Sharing out the kinetic energy in LiH₅⁷⁺ as a centred square pyramid

Nucleus 1 (charge 3) is at (0,0,0); nuclei 2–5 (charge 1) are at height z = 0, 1.5 from the z axis, at azimuths 0°, 90°, 180° and 270°; nucleus 6 (charge 1) is at (0,0,0.9). They are held fixed. An electron in ℝ³, at distances r₁, …, r₆ from them, has H = −½Δ − 3/r₁ − 1/r₂ − … − 1/r₆ in atomic units. How well do fragments of fewer than 6 nuclei bound its ground energy E from below?

Bounds are rounded outwards (lower ones down, upper ones up). Gaps, and the percentages of them closed, come from the printed bounds.

The point group C₄v makes the sites within {2–5} equivalent. The distances are
site | to 1 | to 2 | to 3 | to 4 | to 5 | to 6
1 | 0 | 1.5 | 1.5 | 1.5 | 1.5 | 0.9
2 | 1.5 | 0 | 2.12 | 3 | 2.12 | 1.75
6 | 0.9 | 1.75 | 1.75 | 1.75 | 1.75 | 0

If H is an average of Hamiltonians with charges on fewer sites, E is at least the average of their ground energies, since H's ground state is a trial state for each of these fragments. If each fragment's weight is shared among its images under C₄v, it's enough to match the total charges 3 on {1}, 4 on {2–5} and 1 on {6}. Single atoms do best with charge 8 each and the weights 3/8, 1/2 and 1/8, which gives E ≥ −32. For more sites, a search with linear programs picks weights, and charges in steps of 0.5. Pairs are certified in spheroidal coordinates, larger fragments by Birman–Schwinger.

With nearest-neighbour pairs:
−½Δ − 3.5/r₁ − 5/r₂ (sites 1.5 apart) ≥ −14.85, weight 2/5
−½Δ − 4/r₁ − 5/r₂ ≥ −15.19, weight 2/5
−½Δ − 5/r₆ ≥ −12.5, weight 1/5
The charges add up: (2/5)(3.5) + (2/5)(4) = 3 on {1}; (2/5)(5) + (2/5)(5) = 4 on {2–5}; (1/5)(5) = 1 on {6}. So E ≥ −(2/5)(14.85) − (2/5)(15.19) − (1/5)(12.5) ≥ −14.52.

With all pairs:
−½Δ − 4/r₁ − 4/r₂ (sites 1.5 apart) ≥ −10.86, weight 3/4
−½Δ − 4/r₂ − 4/r₆ (sites 1.75 apart) ≥ −10.38, weight 1/4
The charges add up: (3/4)(4) = 3 on {1}; (3/4)(4) + (1/4)(4) = 4 on {2–5}; (1/4)(4) = 1 on {6}. So E ≥ −(3/4)(10.86) − (1/4)(10.38) ≥ −10.74.

With triples:
−½Δ − 3/r₁ − 3/r₂ − 3/r₄ (sites 1.5, 1.5, 3 apart) ≥ −8.61, weight 2/5
−½Δ − 3/r₁ − 2.5/r₂ − 1.5/r₆ (sites 1.5, 0.9, 1.75 apart) ≥ −7.97, weight 2/5
−½Δ − 3/r₁ − 3/r₂ − 2/r₆ ≥ −8.98, weight 1/5
The charges add up: (2/5)(3) + (2/5)(3) + (1/5)(3) = 3 on {1}; (2/5)(6) + (2/5)(2.5) + (1/5)(3) = 4 on {2–5}; (2/5)(1.5) + (1/5)(2) = 1 on {6}. So E ≥ −(2/5)(8.61) − (2/5)(7.97) − (1/5)(8.98) ≥ −8.43.

With quadruples:
−½Δ − 3/r₁ − 2/r₂ − 2/r₄ − 1/r₆ (sites 1.5, 1.5, 0.9, 3, 1.75, 1.75 apart) ≥ −8.33, weight 1
Its images average to H, so E ≥ −8.33.

All 6 nuclei together, with 15 Sturmian shells each, give −8.310 ≤ E ≤ −8.267 in 2.0 s. Gaps are measured from −8.267.
fragments | site sets tried | lower | gap/(−E) | previous gap closed | added time
atoms | 3 | −32 | 287% | – | –
nearest-neighbour pairs | 2 | −14.52 | 76% | 74% | 0.3 s
all pairs | 5 | −10.74 | 30% | 60% | 0.1 s
triples | 6 | −8.43 | 2.0% | 93% | 18 s
quadruples | 5 | −8.33 | 0.76% | 61% | 15 s
About 41% of the last gap is slack in the fragments' own floors, judging by uncertified energies.

By weight, the chosen pairs are 1.56 apart, against 1.89 over all 15 pairs. Searching again without one pair and its equivalents takes −10.74 to −14.30 for {1,2} and −11.11 for {2,6}. The pair bound lets each fragment choose its own state, with these uncertified moments:
state | ⟨−½Δ⟩ | ⟨1/r⟩ at 1 | ⟨1/r⟩ at 2–5 | ⟨1/r⟩ at 6
{1,2}, charges 4, 4 | 7.34 | 2.27 | 2.27 | –
{2,6}, charges 4, 4 | 7.60 | – | 2.25 | 2.25
all 6 | 4.5 | 3.00 | 0.666 | 1.17
On average they pay 7.41 of kinetic energy for 18.2 of attraction, where the real state pays 4.5 for 12.8.

The nuclei repel by at least 16.17, so the −14.52 from nearest-neighbour pairs, unlike the atoms' bound, puts this geometry above −4.5, the energy of Li²⁺ and 5 distant bare nuclei.